Bounds from closed walks for the Hubbard model on a chain with four-rings and five sites per cell at n = 1

Spin-½ electrons move on an infinite one-dimensional lattice with sites A, B, C, D and E in each cell. Each cell's bonds, with the far end's cell offset in brackets, are of two types:
  α: A–B, A–E, B–D, D–E, with t = 1
  β: B–C, C–E, B–C(1), E–C(1), with t = 0.5
Coordination numbers are 2 for A and D, and 4 for B, C and E.

  H = −Σ_bonds t T_ij + Σ_sites U d_i,

with T_ij = Σ_σ (c†_iσ c_jσ + h.c.), n_i = n_i↑ + n_i↓ and d_i = n_i↑ n_i↓. Here U = 2. There is n = 1 electron per site, and e is the ground-state energy per site. What do closed walks prove about e and ⟨d⟩?

Bounds are rounded outwards (lower ones down, upper ones up). Gaps come from the printed bounds, as does the percentage after “at least”, which is rounded down.

The Langer–Mattis bound. The lattice is bipartite, with A, C and D on one side and B and E on the other, so averaging over particle–hole conjugation makes every ⟨n_iσ⟩ = ½. Then b_iσ = (2n_i,−σ − 1)c_iσ has {b, b†} = 1 and ⟨{c, b†}⟩ = 0, so c and b obey Pauli's principle as two orbitals would. Since d = (c†b + b†c)/4 + n_σ/2, H is quadratic in them apart from U/4 per site, and a level ε of the hopping matrix gives the block [[ε, 0.25], [0.25, 0]] for each spin. Filling the negative levels gives
  e ≥ 0.5 − avg √(ε² + 0.25),
where avg is the mean over that matrix's spectrum. The Fermi sea in a staggered magnetic field ±Δ has ⟨d_i⟩ = ¼ − m_i², m_i being its staggered shift of ⟨n_i↑⟩. With |U|m² ≥ 2Δm − Δ²/|U|,
  e ≤ 0.5 + Δ²/2 − avg √(ε² + Δ²).

At wave number k the levels solve ε⁵ − (5 + cos k)ε³ = 0. Let w count the walks of j steps to each site, weighted by the product of their t. Then Σw², averaged over the start, is M_2j = avg ε^2j.
  From A (and likewise D), by j:
    1: 1 on B, E. Σw² = 2.
    2: 2 on A, D; 1 on C, C(1). Σw² = 10.
    3: 5 on B, E; 0.5 on B(−1), E(−1), B(1), E(1). Σw² = 51.
    4: 10 on A, D; 5.5 on C, C(1); 1 on A(−1), D(−1), A(1), D(1); 0.5 on C(−1), C(2). Σw² = 265.
    5: 25.5 on B, E; 5 on B(−1), E(−1), B(1), E(1); 0.25 on B(−2), E(−2), B(2), E(2). Σw² = 1400.75.
    6: 51 on A, D; 30.5 on C, C(1); 10 on A(−1), D(−1), A(1), D(1); 5.25 on C(−1), C(2); 0.5 on A(−2), D(−2), A(2), D(2); 0.25 on C(−2), C(3). Σw² = 7518.75.
  From B (and likewise E), by j:
    1: 1 on A, D; 0.5 on C, C(1). Σw² = 2.5.
    2: 2.5 on B, E; 0.25 on B(−1), E(−1), B(1), E(1). Σw² = 12.75.
    3: 5 on A, D; 2.75 on C, C(1); 0.5 on A(−1), D(−1), A(1), D(1); 0.25 on C(−1), C(2). Σw² = 66.25.
    4: 12.75 on B, E; 2.5 on B(−1), E(−1), B(1), E(1); 0.125 on B(−2), E(−2), B(2), E(2). Σw² = 350.1875.
    5: 25.5 on A, D; 15.25 on C, C(1); 5 on A(−1), D(−1), A(1), D(1); 2.625 on C(−1), C(2); 0.25 on A(−2), D(−2), A(2), D(2); 0.125 on C(−2), C(3). Σw² = 1879.6875.
    6: 66.25 on B, E; 18.9375 on B(−1), E(−1), B(1), E(1); 1.875 on B(−2), E(−2), B(2), E(2); 0.0625 on B(−3), E(−3), B(3), E(3). Σw² ≈ 10227.
  From C, by j:
    1: 0.5 on B(−1), E(−1), B, E. Σw² = 1.
    2: 1 on A(−1), D(−1), A, C, D; 0.5 on C(−1), C(1). Σw² = 5.5.
    3: 2.75 on B(−1), E(−1), B, E; 0.25 on B(−2), E(−2), B(1), E(1). Σw² = 30.5.
    4: 5.5 on A(−1), D(−1), A, C, D; 3 on C(−1), C(1); 0.5 on A(−2), D(−2), A(1), D(1); 0.25 on C(−2), C(2). Σw² = 170.375.
    5: 15.25 on B(−1), E(−1), B, E; 2.625 on B(−2), E(−2), B(1), E(1); 0.125 on B(−3), E(−3), B(2), E(2). Σw² = 957.875.
    6: 30.5 on A(−1), D(−1), A, C, D; 17.875 on C(−1), C(1); 5.25 on A(−2), D(−2), A(1), D(1); 2.75 on C(−2), C(2); 0.25 on A(−3), D(−3), A(2), D(2); 0.125 on C(−3), C(3). Σw² = 5415.9375.
So M_2 = (2 × 2 + 2 × 2.5 + 1)/5 = 2, M_4 = (2 × 10 + 2 × 12.75 + 5.5)/5 = 10.2, M_6 = (2 × 51 + 2 × 66.25 + 30.5)/5 = 53, M_8 = (2 × 265 + 2 × 350.1875 + 170.375)/5 = 280.15, M_10 = 1503.75 and M_12 = 8181.375. Numbers marked ≈ are rounded from exact fractions, which the later steps use.

In x = ε², the square root has negative even derivatives and positive odd ones. So Gauss's quadrature overestimates its mean, and Radau's, with an extra node at x = 0, underestimates it.
  One Gauss node, at M_2: e ≥ 0.5 − √(2 + 0.25) ≥ −1.0000.
  One Radau node, at M_4/M_2 = 5.1 with weight M_2²/M_4 = 20/51, and Δ = 0.7: 0.5 + 0.245 − (31/51) × 0.7 − (20/51)√(5.1 + 0.49) gives e ≤ −0.6076.
More nodes are zeros of the orthogonal polynomials P_(j+1) = εP_j − a_j P_(j−1), with a_j = 2, 3.1, 49/310, 14561/3038, 75175/1426978, ≈4.9468. An equation with ≈ has rounded coefficients, and the nodes solve the exact one. Each sum is of weight × square root, and its bound is certified from unrounded values.
  Gauss, to M_6: 155x² − 815x + 49 = 0 at 0.06083 and 5.19724; 0.62247 × 0.55752 + 0.37753 × 2.33393 ≈ 1.22817, so e ≥ −0.7282.
  Radau, to M_8, Δ = 0.72: 196x² − 1970x + 4853 = 0 at 4.321558 and 5.729462; 0.600083 × 0.720000 + 0.206912 × 2.199990 + 0.193005 × 2.499572 ≈ 1.369694, so e ≤ −0.6104.
  Gauss, to M_10: x³ − 10.104x² + 25.037x − 0.016654 ≈ 0 at 0.00067, 4.35341 and 5.74962; 0.60041 × 0.50067 + 0.21337 × 2.14556 + 0.18622 × 2.44941 ≈ 1.21453, so e ≥ −0.7146.
  Radau, to M_12, Δ = 0.72: 3880x³ − 58396x² + 290060x − 475303 = 0 at 4.14364, 5.03342 and 5.87346; 0.60000 × 0.72000 + 0.13751 × 2.15918 + 0.13274 × 2.35623 + 0.12975 × 2.52821 ≈ 1.36971, so e ≤ −0.6105.
Walks of 16, 24 or 32 steps give −0.7145 ≤ e ≤ −0.6105, in <0.1 s. By Radau's rule the lower formula is at most −0.7144.

Anderson's bound instead spreads one cell of H − μN over equivalent terms of an operator h on the sites A0 B0 C0 D0 E0 C1, numbered from 1, and takes its lowest level over all particle numbers. Sites are named by position, so B1 is site B of cell 1. The best weights, at μ = 1, round to
  h = −4(T_12 + T_15 + T_24 + T_45)/4 − 2(T_23 + T_26 + T_35 + T_56)/4 + 4(d_1 + d_4)/2 + 4(d_2 + d_5)/2 + 2(d_3 + d_6)/2 − 2(n_1 + n_4)/2 − 2(n_2 + n_5)/2 − (n_3 + n_6)/2.
With 0, 1, 2, … electrons the lowest levels are about 0.00, −3.19, −6.06, −6.74, −7.34, −7.81, −8.249, −7.81, −7.34, −6.74, −6.06, −3.19, 0.00. The proved minimum gives e ≥ [−8.2495 + 1 × 5]/5 = −0.6499.
Below, U varies, and the best bounds' gap is relative to |upper bound|.
U | Langer–Mattis | cluster | upper bound | gap
0.5 | −0.8436 | −0.8238 | −0.8142 | 1.2%
1 | −0.7978 | −0.7598 | −0.7410 | 2.5%
2 | −0.7145 | −0.6499 | −0.6105 | 6.5%
4 | −0.5781 | −0.4880 | −0.4199 | 16%
8 | −0.3991 | −0.3075 | −0.2383 | 29%
The cluster is better in every row. At large U the two formulas tend to −4/|U| and −2/|U|.

At U = 2, a matrix-product state of bond dimension 100 improves the upper bound to −0.6364, so at least 24% of the gap between the two 32-step bounds lies on the upper side. Thus −0.6499 ≤ e ≤ −0.6364. The lower bound comes from the cluster, as worked above. Since e is concave in U with slope ⟨d⟩, the chord to U = 4 gives ⟨d⟩ ≥ (−0.4880 + 0.6364)/2 ≥ 0.074, and that to U = 1 gives ⟨d⟩ ≤ (−0.6364 + 0.7598)/1 ≤ 0.124. Uncertified, the lower formula's slope is 0.078, and the best trial state has 0.102.